Sturmian bounds for H₆⁵⁺ as a piece of the diamond lattice

Nuclei 1–6, each of charge 1, are fixed at (0,1,3), (1,0,2), (2,1,1), (3,0,0), (3,2,2) and (4,3,1), in units of 1.2/√3. An electron in ℝ³, at distances r₁, …, r₆ from them, has H = −½Δ − 1/r₁ − … − 1/r₆ in atomic units. We enclose its ground energy E.

Bounds are rounded outwards (lower ones down, upper ones up), and the ratios Mv/v up for E's lower bound and down for its upper one. Gaps and percentages of −E come from the printed bounds.

The point group is C₁, and no two sites are equivalent. The table gives the distances Rᵢⱼ, the potential of the other charges Zⱼ, and ⟨H⟩ (rounded up) in each nucleus's own 1s orbital. Distances, overlaps and matrices are shown rounded, but used unrounded.
site | to 1 | to 2 | to 3 | to 4 | to 5 | to 6 | Σ Zⱼ/Rᵢⱼ | 1s energy
1 | 0 | 1.2 | 1.96 | 3.02 | 2.30 | 3.39 | 2.40 | −2.68
2 | 1.2 | 0 | 1.2 | 1.96 | 1.96 | 3.02 | 3.02 | −3.12
3 | 1.96 | 1.2 | 0 | 1.2 | 1.2 | 1.96 | 3.52 | −3.46
4 | 3.02 | 1.96 | 1.2 | 0 | 1.96 | 2.30 | 2.62 | −2.87
5 | 2.30 | 1.96 | 1.2 | 1.96 | 0 | 1.2 | 3.12 | −3.21
6 | 3.39 | 3.02 | 1.96 | 2.30 | 1.2 | 0 | 2.40 | −2.68
Site 3 gives E ≤ −3.46, and merging all 6 units of charge gives E ≥ −18.

In the inner product of −½Δ + k²/2, k/rᵢ = Σₙ Pᵢₙ/n, where Pᵢₙ projects on the n² Sturmians of shell n about site i (hydrogen orbitals, all with exponent k). So H ≥ −k²/2 exactly when K = Σ ZᵢPᵢₙ/n is at most k (Birman–Schwinger). Past shell N, replacing 1/n by 1/(N+1) raises K and gives a lower bound on E, while replacing it by 0 gives an upper bound. As Σₙ Pᵢₙ = 1, either leaves a finite matrix.

For N = 1, K ≤ 3 + ½Σ ZᵢPᵢ₁, and that sum's nonzero eigenvalues are those of Mᵢⱼ = S(Rᵢⱼ)Zⱼ, with the overlap S(R) = (1+kR)e^(−kR). For a positive v, the top one lies between the least and greatest (Mv)ᵢ/vᵢ (Collatz–Wielandt). At k = 3.6, S(1.2) = 0.071, S(1.96) = 0.0070, S(2.30) = 0.0024 and the rest are under 0.0005. Here are M and a v:
M | 1 | 2 | 3 | 4 | 5 | 6 | v | Mv/v
1 | 1 | 0.071 | 0.007 | <0.001 | 0.002 | <0.001 | 1 | 1.168
2 | 0.071 | 1 | 0.071 | 0.007 | 0.007 | <0.001 | 2 | 1.156
3 | 0.007 | 0.071 | 1 | 0.071 | 0.071 | 0.007 | 3 | 1.147
4 | <0.001 | 0.007 | 0.071 | 1 | 0.007 | 0.002 | 2 | 1.122
5 | 0.002 | 0.007 | 0.071 | 0.007 | 1 | 0.071 | 2 | 1.157
6 | <0.001 | <0.001 | 0.007 | 0.002 | 0.071 | 1 | 1 | 1.168
So K ≤ 3 + 1.168/2 ≤ 3.6, and E ≥ −6.48.
For the upper bound, K ≥ Σ ZᵢPᵢ₁. At k = 1.85, S(1.2) = 0.350, S(1.96) = 0.123, S(2.30) = 0.075, S(3.02) = 0.025 and S(3.39) = 0.014. Here are M and a v:
M | 1 | 2 | 3 | 4 | 5 | 6 | v | Mv/v
1 | 1 | 0.350 | 0.123 | 0.025 | 0.075 | 0.014 | 3 | 2.000
2 | 0.350 | 1 | 0.350 | 0.123 | 0.123 | 0.025 | 5 | 1.866
3 | 0.123 | 0.350 | 1 | 0.350 | 0.350 | 0.123 | 6 | 1.939
4 | 0.025 | 0.123 | 0.350 | 1 | 0.123 | 0.075 | 4 | 1.907
5 | 0.075 | 0.123 | 0.350 | 0.123 | 1 | 0.350 | 5 | 1.896
6 | 0.014 | 0.025 | 0.123 | 0.075 | 0.350 | 1 | 3 | 1.983
So K reaches 1.866 ≥ 1.85, and E ≤ −1.71125.

More shells, with k tuned, give these bounds in interval arithmetic.
N | functions | tail 6/(N+1) | lower | upper | gap/(−E) | time
1 | 6 | 3 | −6.40 | −1.77 | 119% | 20 ms
2 | 30 | 2 | −4.41 | −2.70 | 44% | 20 ms
3 | 84 | 3/2 | −4.03 | −3.39 | 16% | 30 ms
4 | 180 | 6/5 | −3.95 | −3.75 | 5.1% | 50 ms
6 | 546 | 6/7 | −3.920 | −3.886 | 0.87% | 0.3 s
8 | 1224 | 2/3 | −3.914 | −3.900 | 0.36% | 1.3 s
9 | 1710 | 3/5 | −3.9125 | −3.9030 | 0.24% | 2.6 s
From N = 6 to 9 the gap falls like N^−3.1. The upper bound passes site 3's −3.46 by N = 4. An uncertified Ritz calculation in 294 Gaussians gives −3.9090.

A cut only misprices the weight beyond it. Here, uncertified, are the N = 9 trial state's weights ⟨Pᵢₙ⟩ in percent, the Gaussians' ⟨1/rᵢ⟩ = −∂E/∂Zᵢ, and the same derivative of the N = 2 lower bound.
site | n=1 | 2 | 3 | 4 | 5 | 6 | n>6 | ⟨1/rᵢ⟩ | at N=2
1 | 3.4 | 13.0 | 28.6 | 31.2 | 16.1 | 4.1 | 3.6 | 0.558 | 0.875
2 | 17.9 | 31.9 | 31.5 | 13.9 | 2.6 | 0.8 | 1.4 | 0.863 | 1.16
3 | 49.5 | 37.8 | 9.5 | 2.1 | 0.5 | 0.2 | 0.4 | 1.28 | 1.56
4 | 9.9 | 27.5 | 38.0 | 19.0 | 2.9 | 1.0 | 1.7 | 0.742 | 1.00
5 | 23.2 | 35.4 | 29.0 | 9.4 | 1.3 | 0.7 | 1.0 | 0.945 | 1.20
6 | 3.6 | 13.7 | 29.1 | 30.1 | 15.0 | 4.3 | 4.2 | 0.564 | 0.875
So ⟨−½Δ⟩ ≈ −3.909 + 0.558 + 0.863 + 1.28 + 0.742 + 0.945 + 0.564 ≈ 1.0. Cutting only some sites from 6 shells to 2 drops the lower bound from −3.920 to −4.050 for {6} (3.3% of −E), −4.049 for {1} (3.3%), −3.974 for {4} (1.4%), −3.963 for {2} (1.1%), −3.950 for {5} (0.77%) and −3.930 for {3} (0.26%).

Taking one nucleus away, with the others fixed, releases its repulsion less the rise in E:
removed | N | new E | repulsion lost | net energy released
1 | 8 | [−3.4041, −3.3943] | [2.4045, 2.4046] | [1.886, 1.906]
2 | 8 | [−3.200, −3.188] | [3.0184, 3.0185] | [2.293, 2.316]
3 | 8 | [−2.857, −2.842] | [3.5206, 3.5207] | [2.450, 2.475]
4 | 8 | [−3.258, −3.245] | [2.6202, 2.6203] | [1.952, 1.976]
5 | 8 | [−3.132, −3.118] | [3.1224, 3.1225] | [2.327, 2.352]
6 | 8 | [−3.4041, −3.3943] | [2.4045, 2.4046] | [1.886, 1.906]
Losing nucleus 3 provably releases most among these.